Moment bounds for a ligand-bridged chain of ions of spin 1/2, 1 and 1/2, with a hole

The cluster has six orbitals and seven electrons, with model parameters in eV:
- ions A and C: orbital d₁ at ε = −4; U = 6
- ligands L and M: orbital p at ε = −3; U = 3
- ion B: orbitals d₁ and d₂ at ε = −8; U = 6, J = 1
Each atom has Σ εᵢnᵢ + U Σ nᵢ↑nᵢ↓, plus Kanamori's (U − 5J/2)nᵢnⱼ − 2J Sᵢ·Sⱼ + J(c†ᵢ↑c†ᵢ↓cⱼ↓cⱼ↑ + h.c.) for each pair of its orbitals. The hopping −t Σσ (c†ᵢσ cⱼσ + h.c.) has t = 1 for A(d₁)–L(p), B(d₁)–L(p), B(d₁)–M(p) and C(d₁)–M(p).

E(S) is this finite model's lowest energy with total spin S, measured from −27 eV, the rounded minimum without hopping. Do high-degree operators on single atoms or bilinears between atoms give the better lower bound?

Bounds are rounded outwards (lower ones down, upper ones up, after a tiny safety margin that can shift even round values). Gaps and percentages come from the printed numbers, and those marked ≤ are rounded up.

Writing n(s) for n electrons with spin s, the interacting atoms have these lowest energies at and near their fillings:
- A and C: 0(0) at 0; 1(1/2) at −4; 2(0) at −2
- L and M: 0(0) at 0; 1(1/2) at −3; 2(0) at −3
- B: 1(1/2) at −8; 2(0) at −11; 2(1) at −13; 3(1/2) at −11

Without hopping, a lowest state has 1(1/2) on A, 1(1/2) on L, 2(1) on B, 2(0) on M and 1(1/2) on C, at −4 − 3 − 13 − 3 − 4. With it, numerical eigenvectors give E(1/2) ≤ −2.1898, E(3/2) ≤ −2.0351 and E(5/2) ≤ −0.9999. For certified lower bounds we minimize ⟨H⟩ over symmetric moments that make ⟨X†Y⟩ positive semidefinite for X and Y in one list for the whole cluster, in a state annihilated by Σnᵢ − 7, by the total Sᶻ − S and S⁺, and by operators that lead to an impossible sector. The list always has 1, c, c† and the bilinears within each atom.

One route adds the bilinears between atoms, which gives the D, Q and G conditions. The other makes each interacting atom's density matrix positive, and adds the spin-½ parts of its cubic operators c†cc and quintic ones c†c†ccc, with adjoints, in which just one orbital, a hopping one, appears an odd number of times. For example, with B's orbitals numbered in order, the commutator of c₁↑ with that atom's energy is −8c₁↑ + 6n₁↓c₁↑ + 3n₂↑c₁↑ + 4n₂↓c₁↑ − S⁻₂c₁↓ + c†₁↓c₂↓c₂↑. Spin dressing adds Sᶻc↑ + S⁻c↓, with an ion's spin and another atom's hopping electron.

constraints | moments for each S | seconds | E(1/2) ≥ | E(3/2) ≥ | E(5/2) ≥ | gap/|E(1/2)|
atomic density matrices | 81, 81, 81 | 0.2 | −4.626 | −3.980 | −1.0001 | 111%
those + cubic | 137, 137, 137 | 0.2 | −2.911 | −2.479 | −1.0001 | 33%
those + cubic + quintic | 169, 169, 169 | 0.3 | −2.904 | −2.476 | −1.0001 | 33%
DQG | 314, 314, 314 | 0.7 | −2.375 | −2.0363 | −1.0001 | 8.5%
DQG + atomic density matrices | 319, 319, 319 | 1.2 | −2.375 | −2.0362 | −1.0001 | 8.5%
both routes | 375, 375, 375 | 1.8 | −2.338 | −2.0353 | −1.0001 | 6.8%
both + spin dressing | 549, 549, 549 | 2.8 | −2.2823 | −2.0353 | −1.0001 | 4.2%

For the doublet, which hopping takes down to −2.19 eV, the atomic route leaves 3.9 times the gap that DQG does. The trial states put the quartet 154.7 meV above the doublet, and the table proves at least 154.5 meV. These are some uncertified optimal moments for S = 1/2, each rounded on its own, where a hop is Σσ (c†c + h.c.).

mean of | first row | with cubic | DQG | last row | trial state, symmetrized
electrons in A(d₁) | 1.000 | 1.081 | 1.076 | 1.072 | 1.064
electrons in L(p) | 1.500 | 1.352 | 1.340 | 1.351 | 1.357
electrons in B(d₁) | 1.000 | 1.134 | 1.157 | 1.153 | 1.158
electrons in B(d₂) | 1.000 | 1.000 | 1.012 | 1.000 | 1.000
spin squared on A | 0.750 | 0.660 | 0.653 | 0.648 | 0.652
spin squared on B | 1.958 | 1.751 | 1.650 | 1.661 | 1.656
hop A(d₁)–L(p) | 1.267 | 1.177 | 0.959 | 0.987 | 0.985
hop L(p)–B(d₁) | 1.067 | 0.873 | 0.902 | 0.902 | 0.885
spin product of A and B | −0.445 | −0.295 | −0.206 | −0.215 | −0.195

Scaling every hopping changes the comparison as follows, leaving out S = 5/2 (within 1 meV throughout).

S | factor | E(S) ≤ | with cubic | gap | DQG | gap
1/2 | 0.25 | −0.1637 | −0.318 | 94% | −0.2147 | 31%
1/2 | 0.5 | −0.6259 | −1.029 | 64% | −0.759 | 21%
1/2 | 2 | −6.5767 | −7.339 | 12% | −6.695 | 1.8%
1/2 | 4 | −16.7987 | −17.263 | 2.8% | −16.8483 | 0.30%
3/2 | 0.25 | −0.1605 | −0.295 | 84% | −0.1629 | 1.5%
3/2 | 0.5 | −0.6041 | −0.909 | 50% | −0.6070 | 0.48%
3/2 | 2 | −5.80977 | −6.268 | 7.9% | −5.80979 | ≤0.01%
3/2 | 4 | −14.28781 | −14.605 | 2.2% | −14.28783 | ≤0.01%